Consistent marginals for the spin-1 Heisenberg ladder with unequal legs

Each cell n ∈ ℤ has spins aₙ and bₙ of length 1 (ħ = 1), and

H = Σₙ [aₙ·aₙ₊₁ + 0.5 bₙ·bₙ₊₁ + 0.75 aₙ·bₙ].

Bound the ground-state energy per cell, e, by requiring a cluster's density matrix to look translation invariant.

Gaps and percentages come from the printed, rounded numbers, unless stated otherwise.

On the consecutive sites a₁, b₁, a₂, b₂, a₃ (written a₁…a₃), sharing each term equally among its copies gives

K = (1/2) (a₁·a₂ + a₂·a₃ + b₁·b₂) + (3/8) (a₁·b₁ + a₂·b₂),

whose translates add up to H. The lowest sectors of K begin at −2.577 for total spin 0 (6 multiplets), −3.1056 for 1 (15) and −2.429 for 2 (15). So e ≥ −3.1056 (bounds are verified and rounded outwards). Averaged over translations, the true state has the same reduced density matrix (marginal) on a₁b₁a₂ and a₂b₂a₃, and minimizing ⟨K⟩ under that condition raises the bound to −3.0579. To see what matters, each row below requires one more operator to have the same mean on all its copies in the cluster. Each was picked for its gain and simplicity, from up to 13 tried at that step. Any last rows that gained almost nothing are left out.

operator | copies' means in the previous optimal density matrix | e ≥ | part of the full gain so far
aₙ·bₙ | −1.36, −1.15 | −3.0817 | 50%
bₙ·aₙ₊₁ | 0.95, 0.87 | −3.0585 | 99%

The multipliers of these conditions add terms that cancel between translates. Rounded, they give the certificate

K′ = 0.5 a₁·a₂ + 0.5 a₂·a₃ + 0.5 b₁·b₂ + 0.2 a₁·b₁ + 0.55 a₂·b₂ + 0.6 b₁·a₂ − 0.6 b₂·a₃.

The lowest sectors of K′ begin at −3.0602 for total spin 1, −3.022 for 2 and −2.592 for 3. So e ≥ −3.0602. The last row's −3.0585 uses the multipliers before rounding, and the full −3.0579 uses all the conditions, in separate certificates.

On b₁…a₄, equal shares give −2.9671, and equal marginals on b₁…a₃ and b₂…a₄ give −2.9376.

operator | copies' means in the previous optimal density matrix | e ≥ | part of the full gain so far | lost if only this row is dropped (from unrounded values)
bₙ·aₙ₊₁ | 0.91, 0.88, 0.96 | −2.9526 | 49% | 53%
aₙ·bₙ | −1.36, −1.23 | −2.9470 | 68% | 36%
bₙ·bₙ₊₁ | −1.23, −1.37 | −2.9431 | 81% | 17%
aₙ·aₙ₊₁ | −1.345, −1.270 | −2.9411 | 88% | 7%
bₙ·aₙ₊₂ | −0.82, −0.93 | −2.9385 | 97% | 8%
{bₙ·aₙ₊₂, aₙ₊₂·aₙ₊₁} (anticommutator) | 2.045, 1.995 | −2.9383 | 98% | 0.8%

Rounded, the multipliers of these conditions give

K″ = 0.45 a₂·a₃ + 0.55 a₃·a₄ + 0.3 b₁·b₂ + 0.2 b₂·b₃ + 0.25 a₂·b₂ + 0.5 a₃·b₃ + 0.2 b₁·a₂ − 0.45 b₂·a₃ + 0.25 b₃·a₄ + 0.05 b₁·a₃ − 0.05 b₂·a₄.

The multiplier of {bₙ·aₙ₊₂, aₙ₊₂·aₙ₊₁} rounds to zero. The lowest sectors of K″ begin at −2.871 for total spin 0, −2.928 for 1 and −2.93913 for 2. So e ≥ −2.9392. The last row's −2.9383 uses the multipliers before rounding, and the full −2.9376 uses all the conditions, in separate certificates.

Matrix-product states of bond dimension χ give e ≤ −2.615 (χ = 2), −2.769 (χ = 4), −2.798 (χ = 8), −2.814 (χ = 16) and −2.817 (χ = 32). The best product state found has −2.250, so the correlation energy is about 0.567. The table's three lower bounds impose no condition, equal means for the terms of H, and equal marginals. The gap from the third to −2.817 is given relative to the correlation energy.

best cluster tried of each length | states | no condition | terms of H | marginals | gap | time
a₁…b₂ | 81 | −3.485 | −3.485 | −3.485 | 118% | 0.09 s
a₁…a₃ | 243 | −3.1056 | −3.0817 | −3.0579 | 42% | 0.2 s
b₁…a₄ | 729 | −2.9671 | −2.958 | −2.9376 | 21% | 0.2 s
a₁…a₄ | 2187 | −2.989 | −2.935 | −2.921 | 18% | 0.8 s
a₁…b₄ | 6561 | −3.023 | −2.925 | −2.921 | 18% | 9 s

Hence −2.921 ≤ e ≤ −2.817. The lower bound comes from the marginals on a₁…b₄, by a separate certificate that is not printed. On a₁…b₄, operators outside H close 4% of the gap left at −2.925.

uncertified mean | optimum on 5 spins | on 8 | trial state
aₙ·aₙ₊₁ | −1.389 | −1.298 | −1.227
bₙ·bₙ₊₁ | −1.584 | −1.298 | −1.216
aₙ·bₙ | −1.170 | −1.298 | −1.311
bₙ·aₙ₊₁ | 0.940 | 0.942 | 0.910

The optimum has entropy 1.65 bits on a₁…a₃ but 2.63 on a₁b₁a₂, a drop that no translation-invariant state can have. On a₁…b₄ the drop is 2.2 bits.

With coefficient g on O = aₙ·bₙ, equal marginals within a₁…a₄ and freshly optimized trial states with χ ≤ 16 give:

g | e ≥ | e ≤ | product state | gap | ⟨O⟩ at the optimum | in the trial state
0.375 | −2.481 | −2.366 | −1.875 | 23% | −1.010 | −1.054
0.75 | −2.921 | −2.814 | −2.250 | 19% | −1.298 | −1.310
1.125 | −3.439 | −3.338 | −2.625 | 14% | −1.453 | −1.474
1.5 | −4.005 | −3.914 | −3.000 | 10% | −1.561 | −1.589
2.25 | −5.237 | −5.170 | −3.750 | 4.7% | −1.713 | −1.747